Is Seidl's plan optimal for three electrons with a softened Coulomb repulsion?

On a continuous line, the unit cells from x = 0 to 7 have constant densities ρ = A 0.7, B 0.4, C 0.15, D 0.4, E 0.7, F 0.5, G 0.15. Pairs at distance d repel with w = 1/√(d² + 6.25). V is the least mean repulsion of any plan, a joint distribution of the 3 positions with density ρ.

Bounds on V are rounded outwards (lower ones down, upper ones up), and percentages come from the printed numbers. Numbers after “at least” are rounded down, and those after “within” up, as is the constant κ.

With ∫xρ = 9.6 and ∫x²ρ = 42.80, the mean d² of a pair is at most (42.80 − 92.16/3) ≈ 12.1, which would need a fixed centre of mass. As w is falling and convex in d², V ≥ 0.700.

The running totals of ρ are 0.7, 1.1, 1.25, 1.65, 2.35, 2.85, 3. Seidl's plan puts particles where they reach t, t + 1 and t + 2, for t uniform in (0, 1), moving linearly through
t | positions | repulsion, at the unrounded positions
0 | 0, 1.75, 4.5 | 0.791
0.1 | 0.14, 2, 4.64 | 0.790
0.25 | 0.36, 3, 4.86 | 0.790
0.35 | 0.5, 3.25, 5 | 0.791
0.65 | 0.93, 4, 5.6 | 0.778
0.7 | 1, 4.07, 5.7 | 0.776
0.85 | 1.38, 4.29, 6 | 0.781
1 | 1.75, 4.5, 7 | 0.724
Integrating over t gives V ≤ 0.7801676. The plan would be optimal if w were convex in d, but w is concave below d ≈ 1.77. The tangent at d = 3.19 stays under w down to 0, and using it on that stretch makes w convex and gives V ≥ 0.7678904. The two differ because neighbours come within 1.60.

A plan on cell centres becomes a continuous one, with the same distances, when all particles slide together across their cells. This one gives V ≤ 0.7863:
probability | cells | d | repulsion, rounded
0.15 | ACF | 2, 5, 3 | 0.3123 + 0.1789 + 0.2561 = 0.7473
0.25 | ADF | 3, 5, 2 | 0.2561 + 0.1789 + 0.3123 = 0.7473
0.3 | AEE | 4, 4, 0 | 0.2120 + 0.2120 + 0.4000 = 0.8240
0.1 | BBF | 0, 4, 4 | 0.4000 + 0.2120 + 0.2120 = 0.8240
0.15 | BDG | 2, 5, 3 | 0.3123 + 0.1789 + 0.2561 = 0.7473
0.05 | BEE | 3, 3, 0 | 0.2561 + 0.2561 + 0.4000 = 0.9122

For a lower bound, take any plan and round each coordinate up or down at random, independently and without bias, to a mesh of spacing h. That adds a variance of h²/6 on average, so if w″ ≤ κ the repulsion rises by at most κh²/6 for each pair, or κh²/2 in all. Here w″ peaks at d² = 9.375, and κ = 0.013 suffices. Whatever the plan, each cell's weight goes equally to its ends, giving node occupations m. So for any potential u on the nodes, the rounded plan costs at least the mesh bound, Σmu + min(repulsion − Σu), minimized over all their configurations. For h = 1, with an optimal u rounded:
x = 0, 1, 2, 3, 4, 5, 6, 7: m = 0.35, 0.55, 0.275, 0.275, 0.55, 0.6, 0.325, 0.075; u = 0.0155, 0.099, 0.1803, 0.1803, 0.1889, 0.1735, 0.0813, 0
Rounded down, Σmu is 0.39345 and the minimum is 0.37799, with particles at 1, 5 and 5.

Finer meshes, with upper bounds from sliding plans across cells of side h (the best of which stands for V in gap/V), give
h | nodes | mesh bound | κh²/2, rounded up | V ≥ | V ≤ | gap/V | time
1 | 8 | 0.7714 | 0.0065 | 0.7649 | 0.7863 | 2.8% | 0.01 s
1/2 | 15 | 0.7758 | 0.0017 | 0.7741 | 0.7800 | 0.76% | 0.01 s
1/4 | 29 | 0.77733 | 0.00041 | 0.77692 | 0.77823 | 0.17% | 0.02 s
1/8 | 57 | 0.777655 | 0.000102 | 0.777553 | 0.777822 | 0.035% | 0.06 s
1/16 | 113 | 0.777690 | 0.000026 | 0.777664 | 0.777753 | 0.011% | 0.2 s
1/32 | 225 | 0.7777106 | 0.0000064 | 0.7777042 | 0.7777257 | 0.0028% | 2 s

In the finest mesh plan, particles come as close as 0.031, and the centre of mass has variance 0.26, against 0.40 in Seidl's. A particle's mean distance to its nearest neighbour, by its cell, is (uncertified)
cell | A | B | C | D | E | F | G
Seidl's plan | 2.59 | 2.63 | 2.05 | 1.71 | 2.05 | 1.67 | 2.11
mesh plan | 2.84 | 2.03 | 2.19 | 2.09 | 1.27 | 2.21 | 2.39

The best of these bounds are 0.7777042 ≤ V ≤ 0.7777257, so Seidl's plan is too high by at least 0.31%. Changing the range in w = 1/√(d² + s), and taking the better of the mesh h = 1/16 and the bounds from Seidl's plan:
s | V ≥ | V ≤ | Seidl's plan | which is
1 | 1.0332 | 1.0333 | 1.0333 | optimal, as the tangent at d = 1.28 leaves w unchanged at all its distances
2.25 | 0.946307 | 0.946405 | 0.946405 | within 0.011%, but not proved optimal
16 | 0.58986 | 0.58990 | 0.59571 | too high by at least 0.98%
56.25 | 0.36529 | 0.36531 | 0.36788 | too high by at least 0.70%